Quantum bond vibrations in a C₁₈H₁₂⁻ skeleton with one five-membered ring, two six-membered rings and one seven-membered ring

In a Su–Schrieffer–Heeger model without Coulomb terms, 19 π electrons in all, each of spin ½, move on 18 carbon atoms, bonded along 1–2–3–4–5–6–7–8–9–10–1, 3–8, 6–15–16–17–18–14–15, 7–11–12–13–14. The one-electron matrix h has −t on each of the 21 bonds, and each t is the coordinate of its own untruncated oscillator, with the potential (t − 1)²/κ and the quantum ω. In units of an unstrained bond's hopping, κ = 0.5 and ω = 0.2. Enclose the ground energy E, counted from the free oscillators' zero-point energy.

Bounds are rounded outwards (lower ones down, upper ones up), and both terms of a bond's energy are rounded so as to lower it. The tables' gaps come from the printed numbers.

At t = 1, det(x + h) = x¹⁸ − 21x¹⁶ + 180x¹⁴ − 2x¹³ − 820x¹² + 26x¹¹ + 2166x¹⁰ − 126x⁹ − 3391x⁸ + 292x⁷ + 3080x⁶ − 338x⁵ − 1514x⁴ + 182x³ + 345x² − 34x − 25. The occupied Hückel levels are −2.491, −2.190, −1.709, −1.599, −1.324, −1.109, −0.872, −0.670, −0.469, 0.278, the last singly, which before rounding give −24.590. A Lewis structure that doubles 1–10, 2–3, 4–5, 6–15, 7–11, 8–9, 12–13, 14–18, at t = 1.5, gives E ≤ −8·2.5 = −20.

At any geometry the electrons' energy is at least −tr|X| + μ, with X = h − μ, and tr|X| ≤ tr(A + XA⁻¹X)/2 for every matrix A > 0. That is quadratic in the t's, so H lies above a set of softened harmonic oscillators. For μ = 0 and a diagonal A, each atom adds −A/2. A bond gains −ct², with c the mean of 1/A on its two atoms, and its ground energy is −c/(1 − κc) + (ω/2)(√(1 − κc) − 1).
A = 2, as in McClelland's bound, gives E ≥ −18·1 − 21(0.6667 + 0.0134) = −32.2821. Better, take A = 1.9 on the twelve atoms with two bonds and 2.3 on the six atoms with three bonds:
eight bonds of type 2–2: c = 10/19, 1 − κc = 14/19, energy −0.7143 − 0.0142
eight bonds of type 2–3: c = 210/437, 1 − κc = 332/437, energy −0.6326 − 0.0129
five bonds of type 3–3: c = 10/23, 1 − κc = 18/23, energy −0.5556 − 0.0116
So E ≥ −(12·1.9 + 6·2.3)/2 − 8·0.7285 − 8·0.6455 − 5·0.5672 = −32.128.

From above, relaxing the bonds to t = 1 + κp, with p the bond order, moves the levels to −3.18, −2.82, −2.24, −2.10, −1.72, −1.42, −1.14, −0.88, −0.64, 0.34, at an elastic cost of 3.678. From the unrounded levels, that determinant gives E ≤ −28.261, and mixing in states with one phonon and one electron–hole pair gives E ≤ −28.369 (50 ms). The tables give upper minus lower bound relative to the upper bound's gain over Hückel, here 3.779. The choice A = |X|, with μ at the Fermi level, makes the inequality exact at one geometry, but here μ lies on the half-filled level, so |X| is singular. The first two rows are worked above, and the last bound is a separate certificate with a full matrix A.
A | E ≥ | gap
a number | −32.2821 | 104%
by number of bonds | −32.128 | 99%
optimized (20 ms) | −28.890 | 14%

The optimized A leaves frequencies of 0.56 to 0.88 times ω. Against the determinant it loses 0.629, 25% of that in the potential's minimum and 75% in zero-point energy, while the phonon admixture gains 0.108. Uncertified:
bonds | relaxed t | mean t in the lower bound
1–2 | 1.36 | 1.36
1–10, 11–12 | 1.30 | 1.30
2–3 | 1.27 | 1.27
3–4, 3–8, 6–7 | 1.27 | 1.26
4–5 | 1.35 | 1.35
5–6, 8–9 | 1.29 | 1.29
6–15 | 1.20 | 1.20
7–8 | 1.23 | 1.23
7–11 | 1.28 | 1.28
9–10 | 1.36 | 1.35
12–13 | 1.36 | 1.34
13–14 | 1.23 | 1.24
14–15 | 1.24 | 1.24
14–18 | 1.30 | 1.29
15–16, 16–17 | 1.32 | 1.31
17–18 | 1.33 | 1.33

one change | range of relaxed t | E ≥, optimized A | E ≤ | gap
ω = 0.03 | as above | −28.440 | −28.279 | 4.4%
ω = 0.3 | as above | −29.119 | −28.414 | 18%
ω = 0.5 | as above | −29.544 | −28.493 | 27%
ω = 1 | as above | −30.512 | −28.648 | 46%
κ = 0.1 | 1.04 to 1.07 | −25.517 | −25.349 | 22%
κ = 0.2 | 1.08 to 1.14 | −26.377 | −26.107 | 18%
κ = 0.3 | 1.12 to 1.22 | −27.223 | −26.862 | 16%
κ = 1.2 | 1.44 to 1.90 | −34.618 | −33.618 | 11%
κ = 1.5 | 1.54 to 2.14 | −37.059 | −35.863 | 11%